Weighted cluster bounds for the ionic Hubbard model on the two-leg ladder at n = 3/8

Spin-½ electrons move on an infinite one-dimensional lattice with sites A, B, C and D in each cell. Each cell's bonds, with the far end's cell offset in brackets, are of two types:
  α (legs): A–C, B–D, C–A(1), D–B(1), with t = 1
  β (rungs): A–B, C–D, with t = 0.5
Each site has three bonds.

  H = −Σ_bonds t T_ij + Σ_sites [U d_i + ε n_i],

with T_ij = Σ_σ (c†_iσ c_jσ + h.c.), n_i = n_i↑ + n_i↓ and d_i = n_i↑ n_i↓. Here U = 8; ε = 0.5 on A and D; ε = −0.5 on B and C. There are n = 3/8 electrons per site, or 3/2 per cell, and e is the ground-state energy per site. How well do clusters of 2 to 8 sites, and stars, bound e from below?

Bounds are rounded outwards (lower ones down, upper ones up), and levels are rounded down unless marked “about”. Unless stated otherwise, gaps and percentages come from the printed numbers.

Single bonds. Sharing each site's terms equally among its bonds writes H − μ Σ n_i, with μ = −1.6, as a sum of two-site operators h.
  α, 4 per cell (1 = A, 2 = C): h = −T_12 + (8/3)(d_1 + d_2) + 0.7 n_1 + (11/30) n_2. Its covalent and two ionic singlets form [[16/15, −√2, −√2], [−√2, 61/15, 0], [−√2, 0, 3.4]]. With N = 0 to 4 electrons the lowest levels are 0, 8/15 − (1/6)√37 ≥ −0.4805, −0.0104, 64/15 − (1/6)√37 ≥ 3.2528 and 112/15.
  β, 2 per cell (1 = A, 2 = B): h = −0.5 T_12 + (8/3)(d_1 + d_2) + 0.7 n_1 + (11/30) n_2. Its covalent and two ionic singlets form [[16/15, −0.5√2, −0.5√2], [−0.5√2, 61/15, 0], [−0.5√2, 0, 3.4]]. The levels are 0, 8/15 − (1/6)√10 ≥ 0.0062, 0.7295, 64/15 − (1/6)√10 ≥ 3.7396 and 112/15.
A cell has ⟨Σ n_i⟩ = 1.5, so e ≥ [4 × (−0.4805) + 2 × (0) − 1.6 × 1.5]/4 = −1.0805.

Stars. Give each site its own terms, with μ = −0.8, and half of each of its bonds. Its neighbours then enter through a single orbital 2, with hopping ½√(Σt²).
  A and D: Σt² = 2 × 1² + 0.5², so h = −0.75 T_12 + 8 d_1 + 1.3 n_1, with lowest levels 0, 0.65 − 0.05√394 ≥ −0.3425, −0.6187, 5.95 − 0.15√986 ≥ 1.2399 and 10.6 for N = 0 to 4.
  B and C: Σt² = 2 × 1² + 0.5², so h = −0.75 T_12 + 8 d_1 + 0.3 n_1, with lowest levels 0, 0.15 − 0.15√26 ≥ −0.6149, −0.9734, 0.2327 and 8.6 for N = 0 to 4.
So e ≥ [2 × (−0.6187) + 2 × (−0.9734) − 0.8 × 1.5]/4 ≥ −1.0961.

Upper bounds come from trial states. Uncorrelated sites, filled at random so as to minimize just the on-site terms, have energy −0.1875. A Hartree–Fock state (local spins up to 0.24, hardly any net spin) gives e ≤ −0.6502. Matrix-product states of bond dimension 16, 40 and 100 give e ≤ −0.6944, −0.7030 and −0.7048. A gap is the distance from a lower bound to −0.7048, relative to the energy −0.1875 + 0.7048 = 0.5173 gained over the uncorrelated sites.

Anderson's clusters. Averaging a ground state over the lattice's symmetries keeps its energy and gives equivalent terms equal means. The equivalent sites are A ~ D and B ~ C. So if a cluster operator h has the same total coefficient, for each type of term, as one cell of H − μ Σ n_i, then 4e − 1.5μ = ⟨h⟩, which is at least the lowest level λ of h over all sectors of particle number and Sᶻ. Each bound has its own best μ, and a cluster's means refer to a mixture of the lowest states of h with the right density. The table gives the lower bound on e when each total is shared equally, and when the shares are optimized. Sites are named by position, so B1 is site B of cell 1.
row | sites | shape | bonds | largest sector | equal weights | optimized | gap | seconds
(a) | A0 B0 C0 | path | 1α 1β | 9 | −1.0140 | −0.9086 | 39% | <0.1
(b) | A0 B0 C0 D0 | 4-ring | 2α 2β | 36 | −0.8734 | −0.8734 | 33% | <0.1
(c) | A0 C0 D0 A1 | star | 2α 1β | 36 | −0.8870 | −0.8661 | 31% | <0.1
(d) | A0 B0 C0 D0 A1 | 4-ring, one dangling site | 3α 2β | 100 | −0.8691 | −0.8539 | 29% | 0.1
(e) | A0 B0 C0 D0 A1 B1 | two 4-rings | 4α 3β | 400 | −0.8362 | −0.8058 | 20% | 0.2
(f) | A0 B0 C0 D0 A1 B1 C1 | two 4-rings, one dangling site | 5α 3β | 1225 | −0.7984 | −0.7721 | 13% | 1
(g) | A0 B0 C0 D0 A1 B1 C1 D1 | three 4-rings | 6α 4β | 4900 | −0.7748 | −0.7475 | 8.3% | 7
Optimized, (f) with 7 sites beats every equal-weight row. At equal size, optimized (c) beats (b) despite having fewer bonds.

Number the sites as listed, from 1. Row (a) has bonds α 13, β 12. Its optimized weights, at μ = −1.7, round to
  h = −4 T_13 − T_12 + 16 d_1 + 8.59 d_2 + 7.41 d_3 + 4.4 n_1 − 0.1 n_2 + 2.5 n_3.
With 0, 1, 2, … electrons the lowest levels are about 0.00, −1.083, −1.090, 2.10, 10.50, 23.78, 45.60. The proved minimum gives e ≥ [−1.0899 − 1.7 × 1.5]/4 ≥ −0.9100. A separate certificate, not shown, has less rounded coefficients, and its own minimum over all particle numbers gives −0.9086.

Row (d) has bonds α 13 24 35, β 12 34. Its optimized weights, at μ = −1.79, round to
  h = −1.91 T_13 − 0.72 T_24 − 1.37 T_35 − 0.37 T_12 − 0.63 T_34 + 7.25 d_1 + 5.31 d_4 + 3.44 d_5 + 3.28 d_2 + 12.72 d_3 + 2.09 n_1 + 1.25 n_4 + 1.24 n_5 + 0.64 n_2 + 1.94 n_3.
The levels are about 0.00, −0.728, −0.731, 0.22, 1.63, 4.59, 8.80, 13.89, 20.61, 30.84, 46.32. The proved minimum gives e ≥ [−0.7312 − 1.79 × 1.5]/4 ≥ −0.8541. A separate certificate with less rounded coefficients gives −0.8539.

Row (e) has bonds α 13 24 35 46, β 12 34 56. Its optimized weights, at μ = −0.86, round to
  h = −1.04(T_13 + T_35)/2 − 2.96(T_24 + T_46)/2 − 0.52(T_12 + T_56)/2 − 0.48 T_34 + 4.48(d_1 + d_5)/2 + 11.52 d_4 + 10.85(d_2 + d_6)/2 + 5.15 d_3 + 0.25(n_1 + n_5)/2 + 2.47 n_4 + 0.55(n_2 + n_6)/2 + 0.17 n_3.
The levels are about 0.00, −1.18, −1.933, −1.933, −1.79, −1.20, 0.76, 3.27, 6.06, 11.37, 16.80, 24.37, 38.88. The proved minimum gives e ≥ [−1.9332 − 0.86 × 1.5]/4 = −0.8058.

Row (f) has bonds α 13 24 35 46 57, β 12 34 56. In its certificate, at μ = −1.1, h is the sum over rows of the coefficient times the average of the operators.
operators | equal share | mean at equal shares (uncertified) | optimized coefficient, rounded
T_ij on α bonds, total −4:
  T_13 | 1/5 | 0.59 | −0.59
  T_24 | 1/5 | 0.72 | −0.64
  T_35 | 1/5 | 0.71 | −1.26
  T_46 | 1/5 | 0.68 | −0.53
  T_57 | 1/5 | 0.71 | −0.98
T_ij on β bonds, total −1:
  T_12 | 1/3 | 0.40 | −0.17
  T_34 | 1/3 | 0.57 | −0.45
  T_56 | 1/3 | 0.42 | −0.38
d_i on A and D, total 16:
  d_1 | 1/3 | 0.0009 | 1.98
  d_4 | 1/3 | 0.01 | 5.52
  d_5 | 1/3 | 0.01 | 8.5
d_i on B and C, total 16:
  d_2 | 1/4 | 0.004 | 2.48
  d_3 | 1/4 | 0.01 | 8.2
  d_6 | 1/4 | 0.003 | 2.85
  d_7 | 1/4 | 0.002 | 2.47
n_i on A and D, total 3.2:
  n_1 | 1/3 | 0.18 | 0.25
  n_4 | 1/3 | 0.36 | 1.01
  n_5 | 1/3 | 0.35 | 1.94
n_i on B and C, total 1.2:
  n_2 | 1/4 | 0.42 | 0.21
  n_3 | 1/4 | 0.54 | 0.59
  n_6 | 1/4 | 0.38 | 0.02
  n_7 | 1/4 | 0.48 | 0.38
The levels are about 0.00, −0.90, −1.438, −1.438, −1.32, −0.83, 0.15, 1.74, 4.23, 6.94, 10.26, 13.91, 20.55, 29.56, 40.80. The proved minimum gives e ≥ [−1.4382 − 1.1 × 1.5]/4 ≥ −0.7721. Equal weights let ⟨n_4⟩ exceed ⟨n_1⟩ by 0.18, and the optimum brings both to about 0.29.

Reweighting (f) gains 0.0263, or 28% of its gap at equal weights. By the unrounded bounds of separate runs, reweighting only n_i gives 61% of that gain, only T_ij gives 27% and only d_i gives 25%. Reweighting all but n_i gives 45%, all but T_ij gives 75% and all but d_i gives 78%.

The gap 0.0673 of (f) splits among the terms of H by the difference of their uncertified means:
term | coefficient per site | mean in the bound | in the best trial state | part of the gap
T_ij on α bonds | −1 | 0.6442 | 0.5479 | 0.0963
T_ij on β bonds | −0.25 | 0.4789 | 0.5299 | −0.0128
d_i on A and D | 4 | 0.0036 | 0.0028 | −0.0032
d_i on B and C | 4 | 0.0046 | 0.0036 | −0.0040
n_i on A and D | 0.25 | 0.2927 | 0.2747 | −0.0045
n_i on B and C | −0.25 | 0.4573 | 0.4753 | −0.0045

Result: −0.7475 ≤ e ≤ −0.7048, a gap of 8.3%. The lower bound comes from row (g), by a separate certificate that is not shown. The best mean-field energy found, −0.6502, is too high by 0.0546 to 0.0973.